Saturation field of competing exchange on the maple-leaf lattice, J = (1, 0.6, −3)

Spins 1/2 sit on the infinite maple-leaf lattice (3⁴.6). Its 2D cell has six sites (A1 to A6), and A4(0,−1) is A4 shifted by (0,−1) cells. Each cell's 15 bonds form three symmetry classes:
class 1, J₁ = 1: A1–A2, A1–A5, A2–A5, A3–A4, A3–A6, A4–A6 (making triangles)
class 2, J₂ = 0.6: A1–A4(0,−1), A2–A6, A3–A5(−1,0) (making dimers)
class 3, J₃ = −3: A1–A3(1,0), A1–A6(0,−1), A2–A3, A2–A4(0,−1), A4–A5(−1,0), A5–A6 (making hexagons)
H = Σ J Sᵢ·Sⱼ − h Σ Sᶻᵢ counts each bond once, with ħ = 1. Bound h*, the least h at which the fully polarized state is a ground state.

Bounds are rounded outwards (lower ones down, upper ones up). Gaps come from the printed bounds.

Let p₁, p₂, p₃ average the singlet projector Π = 1/4 − S·S by class, and n average ν = 1/2 − Sᶻ. A cell's energy exceeds the polarized state's by −6p₁ − 1.8 p₂ + 18p₃ + 6hn. Since 0 ≤ Πᵢⱼ ≤ νᵢ + νⱼ, and the antiferromagnetic couplings sum to 2.6 at A1, h* ≤ 2.6.

Give a magnon, or one flipped spin, the amplitudes u = −6, −7, −8, 6, 8, 7 on A1, A2, A3, A4, A5, A6, changing sign with each step along the second axis. A bond's Π is then (Δu)²/2, and by class Σ(Δu)² is 2 × 1² + 2 × 14² + 2 × 15² = 844, 14² + 16² = 452 and 4 × 1² + 2 × 2² = 12. So h* ≥ (844 + 0.6 × 452 − 3 × 12)/(2 × 298) = 1349/745 > 1.810.

This optimized state lies below the polarized one for h under its entry, by interval arithmetic.
state | h* ≥
one magnon, with Bloch phases (120°, 120°) per cell | 1.960
A search for compact bound states of two, three or four magnons found none that beats one magnon.

Spread the coefficients of −6p₁ − 1.8 p₂ + 18p₃ + 6hn over a cluster to make an operator W, perhaps with added terms whose weights cancel over equivalent places. If W ≥ 0, then summing its symmetry copies shows that no state lies below the polarized one, so h* ≤ h. Here is one of 12 clusters tried with tuned weights, the best trade-off of bound and simplicity in its size range:
I, A1 with three of its five neighbours: A1, A3(1,0), A5, A2
The table has the best h at which a search by Newton's method certified each, to 0.001, with the number of free weights in brackets.
cluster | sites | equal weights | tuned weights | added pair terms | added three-site terms | gap relative to 1.960 | seconds
I | 4 | 2.579 | 1.961 (5) | 1.961 (9) | 1.961 (11) | 0.051% | 0.2

At h = 1.97, number the sites of I from 1 to 4 and share out these weights evenly:
Π, class 1, total −6: −0.86 over 1–3; −2.57 over 1–4; −2.57 over 3–4
Π, class 2, total −1.8: −1.8 over 2–3
Π, class 3, total 18: 18 over 1–2
ν, total 11.82: 2.56 over 1; 1.39 over 2; 4 over 3; 3.87 over 4
With 1 to 4 flipped spins, W's lowest levels are 0.013, 0.73, 4.0, 12. Interval Cholesky factorization proves W ≥ 0.013 outside the polarized state, where it vanishes, so h* ≤ 1.97. The table's 1.961 comes from a separate certificate at that h, with the weights tuned to seven decimals.

The best upper bound is the table's entry for I with tuned weights, whose certificate isn't printed. So 1.960 ≤ h* ≤ 1.961. The two sides are only 0.001 apart.